Weighted Anderson clusters for a spin-(3/2, ½, 1) Heisenberg strip with three sites, one square and four hexagons per cell

Each cell n ∈ ℤ has spins aₙ, bₙ and cₙ of lengths 3/2, ½ and 1 (ħ = 1), and

H = Σₙ [aₙ·bₙ + aₙ·cₙ + cₙ·aₙ₊₂ + bₙ·bₙ₊₁ + cₙ·cₙ₊₁].

Bound the ground-state energy per cell, e, by sharing each coupling among its copies in a finite cluster, equally and then optimally.

Gaps and percentage ranges come from the printed, rounded bounds, and the ranges are rounded outwards (lower ends down, upper ends up).

If the translates of K add up to H, then e is at least K's lowest level. All bounds are verified and rounded outwards. On the consecutive sites c₁, a₂, b₂, c₂, a₃, b₃ (written c₁…b₃), equal shares give

K = (1/2) (a₂·b₂ + a₃·b₃) + a₂·c₂ + c₁·a₃ + b₂·b₃ + c₁·c₂.

The lowest sectors of K begin at −7.112 for total spin 0 (10 multiplets), −6.722 for 1 (25), −5.819 for 2 (29) and −4.231 for 3 (23). So e ≥ −7.112.

On c₁…c₃, equal shares give

K = (1/2) (a₂·b₂ + a₃·b₃ + a₂·c₂ + a₃·c₃ + c₁·c₂ + c₂·c₃) + c₁·a₃ + b₂·b₃.

The lowest sectors of K begin at −5.950 for total spin 0 (25 multiplets), −6.7421 for 1 (64), −5.958 for 2 (77) and −4.725 for 3 (65). So e ≥ −6.743.

The lowest multiplet has ⟨a₂·b₂⟩ = −0.97 and ⟨a₃·b₃⟩ = −0.83; ⟨a₂·c₂⟩ = −1.974 and ⟨a₃·c₃⟩ = −1.939; ⟨c₁·c₂⟩ = −1.05 and ⟨c₂·c₃⟩ = −1.27. To first order, moving part of a positive coupling to a copy with a higher mean raises the level. Optimizing and rounding gives

K = 0.3 a₂·b₂ + 0.7 a₃·b₃ + 0.5 a₂·c₂ + 0.5 a₃·c₃ + c₁·a₃ + b₂·b₃ + 0.7 c₁·c₂ + 0.3 c₂·c₃.

The lowest sectors of K begin at −6.051 for total spin 0, −6.7095 for 1, −6.015 for 2 and −4.905 for 3. So e ≥ −6.710. This cluster's −6.709 in the table below uses the shares before rounding.

Matrix-product states of bond dimension χ give e ≤ −5.456 (χ = 2), −5.798 (χ = 4), −5.892 (χ = 8), −5.933 (χ = 16), −5.945 (χ = 32) and −5.947 (χ = 48). For 7 of the 9 clusters tried, picked by their results, the table has the lower bound with equal shares, that level's total spin, and the bound with optimized shares. A gap is the distance to −5.947 as a fraction of |e| ≈ 5.947.

cluster | spins | states | equal shares | total spin | gap | optimized | gap | time
c₁…b₃ | 6 | 576 | −7.112 | 0 | 20% | −7.112 | 20% | 0.02 s
b₁…b₃ | 7 | 1152 | −7.015 | ½ | 18% | −6.998 | 18% | 0.05 s
c₁…c₃ | 7 | 1728 | −6.743 | 1 | 13% | −6.709 | 13% | 0.07 s
a₁…a₃ | 7 | 2304 | −6.549 | 3/2 | 10% | −6.406 | 7.7% | 0.09 s
a₁…b₃ | 8 | 4608 | −6.496 | 1 | 9.2% | −6.351 | 6.8% | 0.2 s
c₁…b₄ | 9 | 13824 | −6.334 | 2 | 6.5% | −6.193 | 4.1% | 0.5 s
b₁…a₄ | 9 | 13824 | −6.305 | 3 | 6.0% | −6.197 | 4.2% | 0.5 s

So −6.193 ≤ e ≤ −5.947. The lower bound comes from the row c₁…b₄, whose shares are listed below. On a₁…a₃ optimizing gains 0.143. With the rest kept equal, reweighting aₙ·bₙ alone recovers under 0.1% of the unrounded gain; aₙ·cₙ alone, 93% (separate gains need not add up).

On c₁…b₄, the rounded shares below, listed from left to right, prove e ≥ −6.193. At the optimum, some state of the lowest level gives all copies of a term one mean. The means are uncertified.

term | copies' means at equal shares | new shares | common mean at the optimum | trial state
aₙ·bₙ | −1.07, −0.83, −1.07 | 0.3, 0.4, 0.3 | −1.039 | −1.037
aₙ·cₙ | −1.78, −2.10 | 0.89, 0.11 | −1.888 | −1.782
cₙ·aₙ₊₂ | −2.10, −1.78 | 0.11, 0.89 | −1.888 | −1.782
bₙ·bₙ₊₁ | −0.36, −0.36 | 0.5, 0.5 | −0.331 | −0.292
cₙ·cₙ₊₁ | −1.11, −1.11 | 0.5, 0.5 | −1.047 | −1.055

The classical energy is −5, so fluctuations deepen it by 18.9 to 23.9%. Linear spin-wave theory gives −5.9045, above [−6.193, −5.947].

With coupling J on cₙ·cₙ₊₁, the cluster c₁…c₃ has these rounded best shares. The upper bounds use χ ≤ 16.

J | equal-share bound | shares of aₙ·bₙ | aₙ·cₙ | cₙ·cₙ₊₁ | e ≥ | e ≤
0.25 | −5.990 | 0.25, 0.75 | 0.25, 0.75 | 0.25, 0 | −5.896 | −5.215
0.5 | −6.205 | 0.3, 0.7 | 0.3, 0.7 | 0.3, 0.2 | −6.149 | −5.433
1.5 | −7.352 | 0.3, 0.7 | 0.6, 0.4 | 1, 0.5 | −7.311 | −6.482
2 | −8.001 | 0.25, 0.75 | 0.75, 0.25 | 1.25, 0.75 | −7.940 | −7.060